Ising model on the spinel cation lattice, with J₁, J₂, J₄, W and h

The infinite spinel cation lattice has sites (1,1,−3), (3,−1,−1) of type A and (0,0,0), (2,2,0), (2,0,2), (0,2,2) of type B, repeated with periods (4,4,0), (4,0,4) and (0,4,4), with metric R² = x² + y² + z². Each site has a spin σ = ±1, and H = Σ J σᵢσⱼ + Σ W σᵢσⱼσₖ − Σ h σᵢ, counting each pair once, with couplings labelled by symmetry class. W acts on every image of the equilateral triangle (0,0,0), (2,2,0), (2,0,2) (4/3 per site).

class | R² | example | pairs per site
1 | 8 | (0,0,0) to (2,2,0), B–B | 2
2 | 11 | (−3,1,1) to (0,0,0), A–B | 4
4 | 24 | (0,0,0) to (4,−2,2), B–B | 4

Bound the ground-state energy per site, E₀, for (J₁, J₂, J₄, W, h) = (4, −3, −1, 1, 1), (10, 4, −2, 5, 5) and (−5, −1, 5, −1, 20).

With spatial averages M = ⟨σ⟩, C = ⟨σᵢσⱼ⟩ and T = ⟨σᵢσⱼσₖ⟩, the energy per site is E = 2J₁C₁ + 4J₂C₂ + 4J₄C₄ + (4/3)WT − (1/3)hM_A − (2/3)hM_B. An inequality that holds in every state of a small cluster can be averaged over all the cluster's symmetry images. That makes it a linear constraint on these moments in any configuration, periodic or not. Below, a, b, c, … are the values on a cluster's sites, in order, and brackets give the classes of their pairs. Each step adds a constraint that the last optimum violates, and minimizes E again. The steps were picked from a wider search, with the final certificate known.

For (4, −3, −1, 1, 1), E = −(1/3)M_A − (2/3)M_B + 8C₁ − 12C₂ − 4C₄ + (4/3)T. Term by term, E ≥ −79/3 at the moments (M_A, M_B, C₁, C₂, C₄, T) = (1, 1, −1, 1, 1, −1).
On the pair a (0,0,0), b (2,2,0) [types BB; in class 1], L₁ = ⟨(1−a)(1−b)⟩ = 1 − 2M_B + C₁ ≥ 0. It was −2 at the last optimum; now linear programming gives E ≥ −77/3 at (1, 0, −1, 1, 1, −1).
On (0,0,0), (−3,1,1) [types BA; in class 2], L₂ = ⟨(1+a)(1−b)⟩ = 1 − M_A + M_B − C₂ ≥ 0. It was −1; now E ≥ −76/3 at (0, 0, −1, 1, 1, −1).
On the triangle a (0,0,0), b (−3,1,1), c (0,2,2) [types BAB; ac in class 1; ab, bc in 2], ⟨(a−b+c)²⟩ = 3 + 2C₁ − 4C₂ ≥ 1, as the sum is odd, so L₃ = 1 + C₁ − 2C₂ ≥ 0. It was −2; now E ≥ −41/3 at (1, 0, −1, 0, 1, −1).
On (0,0,0), (2,2,0), (4,−2,2) [types BBB; ab in 1; ac, bc in 4], (a+b−c)² ≥ 1 gives L₄ = 1 + C₁ − 2C₄ ≥ 0. It was −2; now E ≥ −31/3 at (1, 1, 1, 1, 1, −1).
On (0,0,0), (2,2,0), (2,0,2) [types BBB], add these lines, whose means follow the arrows:
  −(a + b + c) → −3M_B
  −(ab + ac + bc) → −3C₁
  3abc → 3T
Over 2³ states the least sum is −3, so L₅ = 1 − M_B − C₁ + T ≥ 0. It was −2; now E ≥ −89/9 at (1, 1/3, −1/3, 1/3, 1/3, −1).
On the regular tetrahedron a (0,0,0), b (2,2,0), c (2,0,2), d (0,2,2) [types BBBB; all pairs in class 1], ⟨(a+b+c+d−1)²⟩ = 5 − 8M_B + 12C₁ ≥ 1, so L₆ = 1 − 2M_B + 3C₁ ≥ 0. It was −2/3; now E ≥ −146/15 at (4/5, 1/5, −1/5, 2/5, 2/5, −1).
On the regular tetrahedron a (0,0,0), b (2,2,0), c (2,0,2), d (0,2,2) [types BBBB], add:
  a + b + c + d → 4M_B
  2(ab + ac + ad + bc + bd + cd) → 12C₁
  3(abc + abd + acd + bcd) → 12T
Over 2⁴ states the least sum is −4, so L₇ = 1 + M_B + 3C₁ + 3T ≥ 0. It was −12/5; now E ≥ −28/3 at (1, 1/2, 0, 1/2, 1/2, −1/2).
The certificate is E + 28/3 = (1/3)L₂ + (35/6)L₃ + 2L₄ + (5/6)L₅ + (1/6)L₆ + (1/6)L₇, in which no term is negative. From above, a search of periodic cells suggests σ = −1 only at (4,2,−2), (0,0,0), (−2,4,2), (2,−2,4), with periods (8,0,0), (0,8,0), (0,0,8) (24-site cell). Per cell 24 of 48, 24 of 96 and 24 of 96 pairs are antiparallel, which matches the optimum, so E₀ = −28/3.
Relative to the ordering energy (a uniformly random configuration’s energy minus this one’s), 28/3, the gap went 182%, 175%, 171%, 46%, 11%, 6.0%, 4.3%, 0, and dropping one constraint reopens it to 89% (L₃), 21% (L₄), 11% (L₅) or 4.3% (L₇). Dropping just L₂ or L₆ costs nothing. The simpler choice of σ = +1 everywhere has moments (1, 1, 1, 1, 1, 1), so the certificate's nonzero terms are L₆ = 2 and L₇ = 8, and it lies (1/6)·2 + (1/6)·8 = 5/3 above the lower bound.

For (10, 4, −2, 5, 5), E = −(5/3)M_A − (10/3)M_B + 20C₁ + 16C₂ − 8C₄ + (20/3)T. With L₁ to L₇, E ≥ −83/3 at (1, −1, −1, −1, 0, 1).
On the sites of L₃, (a+b+c)² ≥ 1 gives L₈ = 1 + C₁ + 2C₂ ≥ 0. It was −2; now E ≥ −56/3 at (1, 1/2, 0, −1/2, 1/2, −1/2).
On the sites of L₂, L₉ = ⟨(1−a)(1−b)⟩ = 1 − M_A − M_B + C₂ ≥ 0. It was −1; now E ≥ −17 at (0, 1/2, 0, −1/2, 1/2, −1/2).
On the tetrahedron a (3,−1,−1), b (0,0,0), c (2,2,0), d (2,0,2) [types ABBB], add:
  −2a → −2M_A
  −(b + c + d) → −3M_B
  bc + bd + cd → 3C₁
  2(ab + ac + ad) → 6C₂
  bcd → T
Over 2⁴ states the least sum is −3, so L₁₀ = 3 − 2M_A − 3M_B + 3C₁ + 6C₂ + T ≥ 0. It was −2; now E ≥ −46/3 at (−1, 1/2, 0, −1/2, 1/2, −1/2).
The certificate is E + 46/3 = 4L₄ + (1/2)L₅ + (19/18)L₆ + (16/9)L₇ + (11/2)L₈ + (5/6)L₁₀. Take σ = −1 only at (2,4,−2), (3,−1,−1), (−1,3,−1), (0,0,0), (5,1,1), (1,5,1), (4,−2,2), (−1,−1,3), (3,3,3), (−2,2,4), (1,1,5), (5,5,5), with periods (8,0,0), (0,8,0), (0,0,8) (24-site cell). Per cell 24 of 48, 72 of 96 and 24 of 96 pairs are antiparallel, which matches the optimum, so E₀ = −46/3.
Relative to the ordering energy, 46/3, the gap went 80%, 22%, 11%, 0, and dropping one constraint reopens it to 34% (L₄), 5.1% (L₆), 53% (L₇), 59% (L₈) or 11% (L₁₀). Dropping just L₅ costs nothing. As T = −1/2 + (3/8)L₅ − (1/12)L₆ + (5/24)L₇, any configuration within ε of E₀ has −1/2 − (3/38)ε ≤ T ≤ −1/2 + (3/4)ε.

For (−5, −1, 5, −1, 20), E = −(20/3)M_A − (40/3)M_B − 10C₁ − 4C₂ + 20C₄ − (4/3)T. With L₁ to L₁₀, E ≥ −166/3 at (1, 1, 1, 1, −1, 1).
On (0,0,0), (4,−2,2) [types BB; in class 4], L₁₁ = ⟨(1−a)(1−b)⟩ = 1 − 2M_B + C₄ ≥ 0. It was −2; now E ≥ −38 at (1, 0, 1, 0, −1, 1).
On (−2,−2,0), (0,0,0), (2,0,2) [types BBB; ab, bc in 1; ac in 4], (a−b+c)² ≥ 1 gives L₁₂ = 1 − 2C₁ + C₄ ≥ 0. It was −2; now E ≥ −28 at (1, 0, 0, 0, −1, 1).
On (−4,2,−2), (0,0,0), (−2,4,2) [types BBB; all pairs in class 4], (a+b+c)² ≥ 1 gives L₁₃ = 1 + 3C₄ ≥ 0. It was −2; now E ≥ −214/9 at (1, 1/3, 1/3, 1/3, −1/3, 1).
On the tetrahedron a (−2,−2,0), b (0,0,0), c (2,0,2), d (0,2,2) [types BBBB], add:
  b − (c + d) − 2a → −3M_B
  cd − (bc + bd) − 2ab → −3C₁
  2(ac + ad) → 4C₄
  −bcd → −T
Over 2⁴ states the least sum is −3, so L₁₄ = 3 − 3M_B − 3C₁ + 4C₄ − T ≥ 0. It was −4/3; now E ≥ −22 at (1, 1/3, 1/3, 1/3, −1/3, −1/3).
On a (0,−2,−2), b (6,0,−2), c (6,−2,0), d (0,0,0), e (2,2,0), f (4,−2,2), g (2,0,2) [types BBBBBBB; ad, bc, cf, de, dg, eg, fg in 1; ae, ag, be, bf, cg, df, ef in 4; af, bg, ce in a further class 6′, with R² = 32; ab, ac, bd, cd in a further class 7, with R² = 40], ⟨(a+b−c+d+e+2f−g−1)²⟩ = 11 − 8M_B − 10C₁ + 16C₄ ≥ 1, so L₁₅ = 5 − 4M_B − 5C₁ + 8C₄ ≥ 0. It was −2/3; now E ≥ −106/5 at (1, 1/3, 1/5, 1/3, −1/3, 1/15).
On a (0,−2,−2), b (6,0,−2), c (4,2,−2), d (4,−4,0), e (0,0,0), f (2,2,0), g (4,−2,2), k (2,0,2) [types BBBBBBBB; ae, bc, cf, dg, ef, ek, fk, gk in 1; ad, af, ak, bd, bf, bg, ce, ck, dk, eg, fg in 4; ac, ag, bk, cg, de in 6′; ab, be, cd, df in 7], ⟨(a+2b−c+d−e+f+g+k−2)²⟩ = 15 − 20M_B − 6C₁ + 20C₄ ≥ 1, so L₁₆ = 7 − 10M_B − 3C₁ + 10C₄ ≥ 0. It was −4/15; now E ≥ −442/21 at (1, 3/7, 3/7, 3/7, −1/7, −1/7).
On a cluster of 18 sites, optimized weights (not listed), checked on all 2¹⁸ states, give L₁₇ = 85 − 108M_B − 54C₁ + 123C₄ − 6T ≥ 0. It was −8/7; now E ≥ −188/9 at (1, 4/9, 4/9, 4/9, −1/9, −1/9).
The certificate is E + 188/9 = 4L₂ + (5/24)L₅ + (1/12)L₁₂ + (17/24)L₁₄ + (5/36)L₁₇ + (8/3)(1 − M_A). Take σ = −1 only where z ≡ 0 mod 6 (18-site cell). Per cell 16 of 36, 24 of 72 and 48 of 72 pairs are antiparallel, and the moments are (1, 1/3, 1/9, 1/3, −1/3, 1/3), so −188/9 ≤ E₀ ≤ −62/3. The gap, (5/24)·(8/9) + (1/12)·(4/9) = 2/9, comes from L₅ = 8/9 and L₁₂ = 4/9. The search did not close it.
Relative to the ordering energy, 62/3, the gap went 168%, 84%, 35%, 15%, 6.5%, 2.6%, 1.8%, 1.1%, and dropping one constraint widens it to 7.1% (L₂), 3.4% (L₁₄) or 1.8% (L₁₇). Dropping another loses only 0.014% (L₁₂) of that energy. Dropping just L₅ costs nothing. The simpler choice of σ = +1 everywhere has moments (1, 1, 1, 1, 1, 1), so the certificate's nonzero term is L₁₇ = 40, and it lies (5/36)·40 = 50/9 above the lower bound.

The searches whose results were kept took 2 s.